Stretching zero-point energy of Br₃⁻

Consider the 2 bonds of Br₃⁻, leaving out all other motion: 1 and 2 are Br–Br (2.620 Å, a = 1.37 Å⁻¹). With Δrᵢ a bond's extension and aᵢ its Morse parameter, let xᵢ = aᵢΔrᵢ ∈ ℝ, pᵢ = −i∂/∂xᵢ and yᵢ = 1 − exp(−xᵢ). Wilson's kinetic matrix and B3LYP/def2-TZVPPD force constants, rounded and without couplings under 0.4%, give symmetric matrices g and f. In cm⁻¹, H = p·gp + y·fy, with

p·gp = 0.802(p₁² + p₂²) − 0.8p₁p₂,
y·fy = 10300(y₁² + y₂²) + 7800y₁y₂.

Bound its lowest eigenvalue E. All claims are about this model, not about experiment.

Bounds, including any figure marked "at least" or "at most", are rounded outwards (lower ones down, upper ones up); within lower bounds, ε and d·η/2 are rounded up, and the bonds' energies down, while the full N is shrunk slightly. The percentages below come from the printed numbers.

Uncoupled, each bond would be a Morse oscillator with energy √(gᵢᵢfᵢᵢ) − gᵢᵢ/4, in all 2·90.687 = 181.374. Since |2gᵢⱼpᵢpⱼ| ≤ ε(gᵢᵢpᵢ² + gⱼⱼpⱼ²) for ε = |gᵢⱼ|/√(gᵢᵢgⱼⱼ), and likewise for f, paying for the cross terms leaves the shares (0.501, 0.501) of the gᵢᵢ and (0.621, 0.621) of the fᵢᵢ. So E ≥ 2·50.59 = 101.18, and with one quantum in bond 1 the next level is at least 201.77.

Completing a square with any vector field F(x) gives p·gp ≥ div F − F·g⁻¹F. Take F = N(y − η) for a matrix N with diagonal d, so that div F = Σdᵢ(1 − yᵢ), and put η = f⁻¹d/2. What remains is a quadratic form, and

E ≥ tr N − d·η/2 whenever f − Nᵀg⁻¹N ⪰ 0.

For N = diag(75.5, 75.5) that matrix has the pivots 839, 40.1, and E ≥ 151 − 0.21. The choice N = √(gf) makes the matrix vanish. Its trace is half the sum of the harmonic frequencies 151.1, 175.4, which before their rounding is at least 163.262. It has d = (81.63, 81.63) and η = (0.00287, 0.00287), whose unrounded values give d·η/2 ≤ 0.235. A rounded version that passes the test exactly is N = [81.62, −6.08; −6.08, 81.62], which gives 163.005.

From above, take the product of exp(−bᵢ(1 − mᵢ)xᵢ + bᵢyᵢ), with b = (113.3, 113.3) and means ⟨y⟩ = m = (0.0032, 0.0032). Its energy is 90.58 (kinetic) + 90.62 (variances) + 0.29 (m·fm). Ritz's method multiplies it by polynomials in y. Each distance below is to the best opposite bound, 163.07075 or 163.07141, relative to the anharmonic correction 0.235.

method | bound | distance | time
N diagonal | ≥ 150.79 | 5230% | 20 ms
N full (4 entries) | ≥ 163.027 | 19% | <1 ms
degree 0 (1 function) | ≤ 181.5 | 7840% | 10 ms
degree 2 (6 functions) | ≤ 164.9 | 778% | 10 ms
degree 4 (15 functions) | ≤ 163.25 | 76% | 10 ms
degree 6 (28 functions) | ≤ 163.089 | 7.8% | 10 ms
degree 8 (45 functions) | ≤ 163.0732 | 1.0% | 10 ms
degree 12 (91 functions) | ≤ 163.07141 | 0.28% | 10 ms

Temple's inequality, with the variance 0.02488 at degree 12 and the next level's bound 201.77, gives E ≥ 163.07075. That beats the full N. So 163.07075 ≤ E ≤ 163.07141 for Br₃⁻, and the uncoupled value is too high by at least 18.

Relative to the diagonal, bonds 1 and 2 are coupled by −0.499 in g and 0.379 in f, and their y's have correlation −0.439 in the Ritz state. Ignoring it costs at most 13 from below (N diagonal) and at most 19 from above (a product).

Gaps and ratios use the printed bounds unless stated. Intermediate decimals and uncertified values are each rounded from full precision. The final lower bound is from Temple's inequality. The rounded N that is printed proves less.